Free energy of a mixed-spin Heisenberg cluster on an open chain of 5

Quantum spins a, c, e of size 1/2 and b, d of size 5/2 have H = ΣJ S·S′ = a·b + c·d + 2 (b·c + d·e). With ħ and Boltzmann's constant 1, bound F = −T ln Z at T = 4.

Bounds are rounded outwards (lower ones down, upper ones up), and the gaps between them come from the printed numbers.

There are 2³ × 6² = 288 states. With X = S(S + 1) = 3/4 and 35/4, the means mₙ of Hⁿ over them are m₁ = 0, m₂ = ΣJ²XX′/3 = (2×(3/4)×(35/4) + 2×4×(3/4)×(35/4))/3 = 175/8 and, with no triangles, m₃ = −ΣJ³XX′/6 = −(2×(3/4)×(35/4) + 2×8×(3/4)×(35/4))/6 = −315/16. Exact integer traces give the next ones as 25655/24, −45395/16, 25628435/384, −77264775/256.

Adding angular momenta, a·b ≥ −7/4, 2 b·c ≥ −7/2, c·d ≥ −7/4 and 2 d·e ≥ −7/2, so H ≥ −21/2. Parallel spins give the ceiling 15/2.

Z/288 is the mean over the spectrum of φ(x) = exp(−(1/4)x), whose derivatives alternate in sign. A Gauss, Radau or Lobatto rule replaces the spectrum by a few weighted nodes with the same first K moments. It fixes none, one or both of those two ends as nodes, and the others are the roots of an orthogonal polynomial. By Hermite's remainder it overestimates Z if it has a node at −21/2, and otherwise underestimates it.
K = 2: Radau gives (25/151) φ(−21/2) + (126/151) φ(25/12) ≈ 2.2855 + 0.4957, so F ≥ −26.744.
   Radau gives (18/25) φ(−35/12) + (7/25) φ(15/2) ≈ 1.4928 + 0.0429, so F ≤ −24.367.
K = 3: Lobatto gives (235/2592) φ(−21/2) + 0.7063 φ(−21/26) + 0.2030 φ(15/2) ≈ 1.252 + 0.864 + 0.031, so F ≥ −25.709.
   Gauss, from the roots of 40x² + 36x − 875, gives 0.4521 φ((−9 − √8831)/20) + 0.5479 φ((−9 + √8831)/20) ≈ 1.638 + 0.189, so F ≤ −25.062.
K = 4: Radau, from the roots of 5412x² − 13980x − 79115, gives 0.05911 φ(−21/2) + 0.5441 φ(−2.744) + 0.3968 φ(5.327) ≈ 0.816 + 1.080 + 0.105, so F ≥ −25.427.
   Radau, from the roots of 3948x² + 22404x − 31381, gives 0.26674 φ(−6.8373) + 0.57999 φ(1.1625) + 0.15327 φ(15/2) ≈ 1.47380 + 0.43371 + 0.02350, so F ≤ −25.284.
K = 5: Lobatto, from the roots of 7608x² + 15138x − 83117, gives 0.041286 φ(−21/2) + 0.37191 φ(−4.4466) + 0.4588 φ(2.457) + 0.1280 φ(15/2) ≈ 0.5699 + 1.1304 + 0.2482 + 0.0196, so F ≥ −25.361.
   Gauss, from the roots of x³ + 2.5221x² − 46.597x − 35.483, gives 0.1745 φ(−7.870) + 0.5349 φ(−0.7405) + 0.2906 φ(6.088) ≈ 1.248 + 0.644 + 0.063, so F ≤ −25.333.
K = 6: Radau, from the roots of x³ − 0.867753x² − 37.8403x + 14.0710, gives 0.029218 φ(−21/2) + 0.24304 φ(−5.9226) + 0.4836 φ(0.3701) + 0.2441 φ(6.420) ≈ 0.4033 + 1.0684 + 0.4409 + 0.0490, so F ≥ −25.347.
   Radau, from the roots of x³ + 6.7287x² − 22.725x − 68.920, gives 0.12906 φ(−8.4526) + 0.4424 φ(−2.121) + 0.3241 φ(3.845) + 0.1044 φ(15/2) ≈ 1.0679 + 0.7518 + 0.1239 + 0.0160, so F ≤ −25.342.

Twenty traces took 0.01 s. Gaps are relative to −T ln 288 − F, which is 2.69 at the last row's midpoint.
K | F ≥ | F ≤ | gap
6 | −25.3470 | −25.3428 | 0.16%
7 | −25.34488 | −25.34431 | 0.021%
8 | −25.344611 | −25.344540 | 0.0026%
9 | −25.3445720 | −25.3445645 | 0.00028%
10 | −25.34456788 | −25.34456714 | 2.8×10⁻⁵%
For the lower bound at K = 6, the floor −9.75 from a certified diagonalization gives −25.3461.

Lieb's coherent-state bounds put Z/288 between those of classical spins of lengths S and S + 1. On this tree they are products of sinh(u)/u over bonds, where u is |J|/T times the two lengths. The shorter spins have u = 5/16 (×2), 5/8 (×2) and the longer ones 21/16 (×2), 21/8 (×2), so −32.53 ≤ F ≤ −23.29.

The susceptibility has χT = tr M²e^(−H/T)/Z, with M = ΣSᶻ. The same rules bound that trace, on the spectrum weighted by M², and it is divided by the opposite bound on Z. The mean of M² over all states is ΣX/3 = 79/12, that of M²H is (2/9)ΣJXX′ = 35/4, and higher powers of H give 45115/288, 21105/64, 2175355/288, 8925. With K = 12:
T | F ≥ | F ≤ | χT ≥ | χT ≤
16 | −91.300 | −91.299 | 6.065 | 6.066
8 | −46.691 | −46.690 | 5.619 | 5.620
4 | −25.345 | −25.344 | 4.974 | 4.975
2 | −16.003 | −16.002 | 4.442 | 4.443
1 | −12.336 | −12.333 | 4.40 | 4.42